Testing eleven moments of four fermion modes

The c are fermion operators, and n = c†c. Does any state have these means?
  (a) ⟨n₁⟩ = 0.7, ⟨n₂⟩ = 0.7, ⟨n₄⟩ = 0.4, ⟨n₁n₂⟩ = 0.35, ⟨n₁n₄⟩ = 0.2, ⟨n₃n₄⟩ = 0.15, ⟨c†₁c₂⟩ = 0.3, ⟨n₂c†₁c₄⟩ = −0.15, ⟨n₂c†₃c₄⟩ = 0.3, ⟨n₄c†₁c₃⟩ = −0.1, ⟨c†₁c†₃c₄c₂⟩ = 0.05
  (b) ⟨n₁⟩ = 0.44, ⟨n₂⟩ = 0.44, ⟨n₄⟩ = 0.24, ⟨n₁n₂⟩ = 0.04, ⟨n₁n₄⟩ = 0.04, ⟨n₃n₄⟩ = 0.16, ⟨c†₁c₂⟩ = 0.4, ⟨n₂c†₁c₄⟩ = −0.16, ⟨n₂c†₃c₄⟩ = −0.12, ⟨n₄c†₁c₃⟩ = −0.08, ⟨c†₁c†₃c₄c₂⟩ = −0.12
  (c) ⟨n₁⟩ = 0.45, ⟨n₂⟩ = 0.7, ⟨n₄⟩ = 0.15, ⟨n₁n₂⟩ = 0.2, ⟨n₁n₄⟩ = 0.05, ⟨n₃n₄⟩ = 0.05, ⟨c†₁c₂⟩ = −0.35, ⟨n₂c†₁c₄⟩ = −0.1, ⟨n₂c†₃c₄⟩ = 0.15, ⟨n₄c†₁c₃⟩ = −0.05, ⟨c†₁c†₃c₄c₂⟩ = −0.1
  (d) ⟨n₁⟩ = 0.7, ⟨n₂⟩ = 0.45, ⟨n₄⟩ = 0.15, ⟨n₁n₂⟩ = 0.2, ⟨n₁n₄⟩ = 0.05, ⟨n₃n₄⟩ = 0.05, ⟨c†₁c₂⟩ = 0.25, ⟨n₂c†₁c₄⟩ = −0.1, ⟨n₂c†₃c₄⟩ = −0.1, ⟨n₄c†₁c₃⟩ = −0.05, ⟨c†₁c†₃c₄c₂⟩ = −0.15

(a) For A = x₁·c†₁c₄ + x₂·c†₂c₁ + x₃·n₂ + x₄·c†₃c₄ with real x, every state has ⟨A†A⟩ = xᵀMx ≥ 0 (the G condition). Here Mᵢⱼ is the real part of ⟨Oᵢ†Oⱼ⟩, for the operators O in A. The given means are real, so the adjoint of each operator has the same mean:
  M₁₁ = ⟨n₄⟩ − ⟨n₁n₄⟩; M₁₂ = 0; M₁₃ = ⟨n₂c†₁c₄⟩; M₁₄ = −⟨n₄c†₁c₃⟩
  M₂₂ = ⟨n₁⟩ − ⟨n₁n₂⟩; M₂₃ = ⟨c†₁c₂⟩; M₂₄ = ⟨c†₁c†₃c₄c₂⟩
  M₃₃ = ⟨n₂⟩; M₃₄ = ⟨n₂c†₃c₄⟩
  M₄₄ = ⟨n₄⟩ − ⟨n₃n₄⟩
With the given numbers, M = [[0.2, 0, −0.15, 0.1], [0, 0.35, 0.3, 0.05], [−0.15, 0.3, 0.7, 0.3], [0.1, 0.05, 0.3, 0.25]]. No principal 2 × 2 minor is negative. Completing squares,
  20xᵀMx = (1/4)(4x₁ − 3x₃ + 2x₄)² + (1/7)(7x₂ + 6x₃ + x₄)² + (1/84)(31x₃ + 18x₄)² − (29/6)x₃².

The squared forms are independent, so a negative coefficient makes xᵀMx negative for some x, and no state has these means. For example, A = n₂ + c†₁c₄ − c†₂c₁ − 2c†₃c₄ demands ⟨n₁⟩ + ⟨n₂⟩ + 5⟨n₄⟩ − 2⟨c†₁c₂⟩ − ⟨n₁n₂⟩ − ⟨n₁n₄⟩ − 4⟨n₃n₄⟩ + 2⟨n₂c†₁c₄⟩ − 4⟨n₂c†₃c₄⟩ + 4⟨n₄c†₁c₃⟩ + 4⟨c†₁c†₃c₄c₂⟩ ≥ 0, but 0.7 + 0.7 + 5·0.4 − 2·0.3 − 0.35 − 0.2 − 4·0.15 + 2·(−0.15) − 4·0.3 + 4·(−0.1) + 4·0.05 = −0.05.

(b) With the given numbers, M = [[0.2, 0, −0.16, 0.08], [0, 0.4, 0.4, −0.12], [−0.16, 0.4, 0.44, −0.12], [0.08, −0.12, −0.12, 0.08]]. Completing squares,
  25xᵀMx = (1/5)(5x₁ − 4x₃ + 2x₄)² + (1/30)(−15x₂ − 7x₃ + 6x₄)² + (1/10)(5x₂ + 13x₃)² − (161/15)x₃².

No state has these means: A = n₂ + c†₁c₄ − c†₂c₁ − c†₃c₄ demands ⟨n₁⟩ + ⟨n₂⟩ + 2⟨n₄⟩ − 2⟨c†₁c₂⟩ − ⟨n₁n₂⟩ − ⟨n₁n₄⟩ − ⟨n₃n₄⟩ + 2⟨n₂c†₁c₄⟩ − 2⟨n₂c†₃c₄⟩ + 2⟨n₄c†₁c₃⟩ + 2⟨c†₁c†₃c₄c₂⟩ ≥ 0, but 0.44 + 0.44 + 2·0.24 − 2·0.4 − 0.04 − 0.04 − 0.16 + 2·(−0.16) − 2·(−0.12) + 2·(−0.08) + 2·(−0.12) = −0.16.

(c) With the given numbers, M = [[0.1, 0, −0.1, 0.05], [0, 0.25, −0.35, −0.1], [−0.1, −0.35, 0.7, 0.15], [0.05, −0.1, 0.15, 0.1]]. Completing squares,
  20xᵀMx = (1/2)(2x₁ − 2x₃ + x₄)² + (1/6)(−4x₂ + 8x₃ + 3x₄)² + (1/12)(−5x₂ + 4x₃)² + (1/4)x₂².

No square has a negative coefficient, which proves nothing by itself. But the means are those of 2|1100⟩ − 2|1010⟩ − |1001⟩ + 3|0110⟩ + |0101⟩ + |0011⟩ (created in the order of the modes), of squared norm 20.

(d) With the given numbers, M = [[0.1, 0, −0.1, 0.05], [0, 0.5, 0.25, −0.15], [−0.1, 0.25, 0.45, −0.1], [0.05, −0.15, −0.1, 0.1]]. Completing squares,
  20xᵀMx = (1/2)(2x₁ − 2x₃ + x₄)² + (1/6)(−6x₂ − 2x₃ + 3x₄)² + (1/4)(4x₂ + 3x₃)² + (49/12)x₃².

The means pass, and are those of −2|1100⟩ + 3|1010⟩ + |1001⟩ + 2|0110⟩ − |0101⟩ − |0011⟩, of squared norm 20.